A Delsarte–Yudin test of the axes through the vectors with 3 nonzero entries ±1 in 10 dimensions as a ground state of exp(−r²) on ℝP⁹

N = 480 undirected axes in ℝ¹⁰ act as classical particles. Two at an angle θ have the distance r = sin θ. The energy E sums exp(−r²) over all 114960 pairs, and E₀ is its minimum. The candidate is the axes through the vectors in ℝ¹⁰ with 3 entries ±1 and any others 0, normalized.

Bounds are rounded outwards (lower ones down, upper ones up). Unlike other decimals, differences from a bound (also as percentages) use its printed value, and shares of the slack are rounded so that they add up.

A vector that shares j nonzero positions with a given one, i of them with the opposite sign, can be chosen in C(3, j) C(j, i) C(7, 3 − j) 2^(3 − j) ways, and the inner product is (j − 2i)/3. Opposite points share an axis, so the counts at ± each inner product are added and halved.

With t = cos²θ, a pair has f(t) = exp(t − 1). The zonal polynomials of ℝP⁹ are P₁ = (10t − 1)/9, P₂ = (56t² − 24t + 1)/33, P₃ = (1344t³ − 1120t² + 210t − 5)/429, P₄ = (8448t⁴ − 10752t³ + 4032t² − 448t + 7)/1287, … Decimals are calculated from unrounded values, and then rounded.
t | partners n | f | P₁ | P₂ | P₃ | P₄
0 | 182 | 0.3678794 | −1/9 | 1/33 | −5/429 | 7/1287
1/9 | 255 | 0.4111123 | 1/81 | −79/2673 | 1543/104247 | −1087/216513
4/9 | 42 | 0.5737534 | 31/81 | 113/2673 | −3623/104247 | −0.0077490
So E/N = ½ Σ n f = 97.94267. The candidate's structure factors S_k = 1 + Σ n P_k are S₁ = 0, S₂ = 224/297, S₃ = 512/429, S₄ = 120160/312741, so it's a 1-design. Any configuration's S_k are sums of squares, and for h = Σ c_k P_k,
2E/N = 480c₀ − h(1) + Σ n (f − h) + Σ_(k≥1) c_k S_k.
A bound needs h ≤ f and c₁, c₂, … ≥ 0.

Interpolating f at its own 0, 1/9, 1/9, 4/9, 4/9 gives Newton coefficients 0.3678794, 0.3890956, 0.1981498, 0.07263783, 0.0191982, and h = 0.4098793 + 0.4147282 P₁ + 0.1444964 P₂ + 0.02689968 P₃ + 0.002924726 P₄. It proves E₀/N ≥ 97.8715, and misses the candidate by (c₂S₂ + c₃S₃ + c₄S₄)/2 ≈ 0.071.

In an ideal 3-design, the 479 partners would have Σt = 47, Σt² = 11, Σt³ = 23/7. Gauss quadrature puts them at the roots of 1190t² − 411t + 13, that is at 0.0352, 0.3102, with weights 369.42, 109.58. Let h touch f nearby. The divided differences of f at 1/15, 1/15, 4/13, 4/13 are
order 0: 0.3932407, 0.3932407, 0.5004199, 0.5004199
order 1: 0.3932407, 0.4446797, 0.5004199
order 2: 0.2134169, 0.2312628
order 3: 0.07404162
Newton's products expand as
t − 1/15 = 1/30 + (9/10) P₁
(t − 1/15)² = 29/1800 + (93/350) P₁ + (33/56) P₂
(t − 1/15)²(t − 4/13) = 197/182000 + (37577/728000) P₁ + (1683/7280) P₂ + (143/448) P₃
So h = 0.4098673 + 0.4144463 P₁ + 0.1428805 P₂ + 0.02363382 P₃. The slack f − h = (t − 1/15)²(t − 4/13)² f⁽⁴⁾(ξ)/24 is nonnegative, like every derivative of f. Hence E₀/N ≥ (480c₀ − h(1))/2 ≈ (480 × 0.4098673 − 0.990828)/2, and
97.8727 ≤ E₀/N ≤ 97.9427.

These bounds differ by 0.0700, which is 31% of the 0.224 saved over random positions. Of the slack, 1.0% comes from t = 0, 0.2% from t = 1/9, 1.6% from t = 4/9, 77.0% from S₂ and 20.2% from S₃.

Lower degrees give 97.19 (degree 1, contacts at 0.098) and 97.847 (degree 2, contacts at 0, 0.234).